The first heavy-hole miniband of a Ge/SiGe superlattice with five layers in 11.5 nm

At zero in-plane momentum, a heavy hole's envelope u(z) has H = −(d/dz) p (d/dz) + V, with p = (38.1/m) meV nm² for a relative mass m. These model layers repeat without end:

layer | material | d (nm) | V (meV) | m
1 | Si0.3Ge0.7 | 0.5 | 210 | 0.22
2 | Ge | 5 | 0 | 0.2
3 | Si0.15Ge0.85 | 1.5 | 100 | 0.21
4 | Si0.3Ge0.7 | 1.5 | 210 | 0.22
5 | Ge | 3 | 0 | 0.2

Enclose miniband 1 for all Bloch vectors, in meV.

All bounds are rounded outwards (lower ones down, upper ones up). Widths, gaps and percentages come from the printed bounds.

A free (Neumann) cut lets u jump, so it can only lower the levels. A hard (Dirichlet) one forces u = 0, and can only raise them. Neither leaves any dependence on the Bloch vector. Cutting all five interfaces leaves boxes with levels V + p(jπ/d)², from j = 0 if free and j = 1 if hard. Here p ≈ 173.18, 190.5, 181.4, 173.18, 190.5 and pπ²/d² ≈ 6837, 75.2, 796, 760, 209. Rounded outwards, the free levels start 0, 0 and the hard ones 76, 209.

Cutting through the middles of layers 1 and 4 leaves two wells.

between layers | lowest free levels ≥ | lowest hard levels ≤
1 and 4 | 21.8, 101.1 | 42.9, 163.4
4 and 1 | 38.8 | 120.8

Sorted, these put miniband 1 in [21.8, 42.9] and miniband 2 above 38.8, which doesn't separate them.

Each level is certified by a count. A layer's solution with end values u and w gives ⟨H − E⟩ = a(u² + w²) − 2buw, where q = √(|E − V|/p), a = pq cot qd and b = pq/sin qd (hyperbolic if E < V). Adding these forms gives an exact Schur complement, a cyclic matrix in which neighbouring interfaces couple by −b (the last by +b if u is antiperiodic). So the levels below E number Σ ⌊qd/π⌋, over layers with E > V, plus that matrix's negative pivots (Wittrick–Williams).

By Floquet theory the bottom of miniband 1 is the first periodic level. At E = 26.4, with p and q unrounded in the later columns:

layer | E − V | q | qd | a | b
1 | −183.6 | 1.0296 | 0.515 | 376.44 | 331.52
2 | 26.4 | 0.3723 | 1.861 | −21.20 | 74.02
3 | −73.6 | 0.6369 | 0.955 | 155.69 | 104.34
4 | −183.6 | 1.0296 | 1.544 | 195.34 | 79.75
5 | 26.4 | 0.3723 | 1.117 | 34.61 | 78.91

From the interface before layer 1, the diagonal is 411.05, 355.24, 134.49, 351.03, 229.95 and the corner entry −78.91. These rounded entries have pivots 411, 87.9, 72.1, 200, 5.2, of the same signs as the exact ones, so the count is 0 + 0 = 0 and the bottom is above 26.4.

The top of miniband 1 is the first antiperiodic level. At E = 28.8:

layer | E − V | q | qd | a | b
1 | −181.2 | 1.0229 | 0.511 | 376.05 | 331.71
2 | 28.8 | 0.3888 | 1.944 | −29.01 | 79.55
3 | −71.2 | 0.6265 | 0.940 | 154.62 | 104.83
4 | −181.2 | 1.0229 | 1.534 | 194.42 | 80.11
5 | 28.8 | 0.3888 | 1.166 | 31.70 | 80.57

From the interface before layer 1, the diagonal is 407.75, 347.04, 125.61, 349.04, 226.12 and the corner entry 80.57. These rounded entries have pivots 408, 77.2, 43.6, 97.1, −19.6, of the same signs as the exact ones, so the count is 0 + 1 = 1 and the top is below 28.8.

Bisecting on the same count gives the levels for each choice of cut:

cut at | bottom ≥ | top ≤ | excess over the last row's width | time
every interface | 0 | 76 | 3308% | –
every barrier | 21.8 | 42.9 | 846% | 0.2 s
middle of layer 1 only | 22.1 | 41.7 | 779% | 76 ms on average
middle of layer 2 only | 25.2 | 58.2 | 1380% | –
middle of layer 3 only | 21.6 | 32.2 | 375% | –
middle of layer 4 only | 26.38 | 28.73 | 5.4% | –
middle of layer 5 only | 23.21 | 32.58 | 320% | –
no cut | 26.48 | 28.71 | – | 74 ms

The free cut in layer 1 loses about 4.4 at the bottom. Adding γu² just after it and subtracting γu² just before it changes nothing in the uncut crystal, but makes the bound 24.84 at γ = 21, 26.48 at γ = 42 and 6.11 at γ = 84 meV nm. These γ are chosen from the uncut crystal's edge state, as about half, once and twice its p(du/dz)/u ≈ 42.0 there.

With no cut, the bottom is also at most 26.49 and the top at least 28.70, so the width lies in [2.21, 2.23]. Miniband 2 starts in [64.60, 64.61], so the gap above lies in [35.89, 35.91].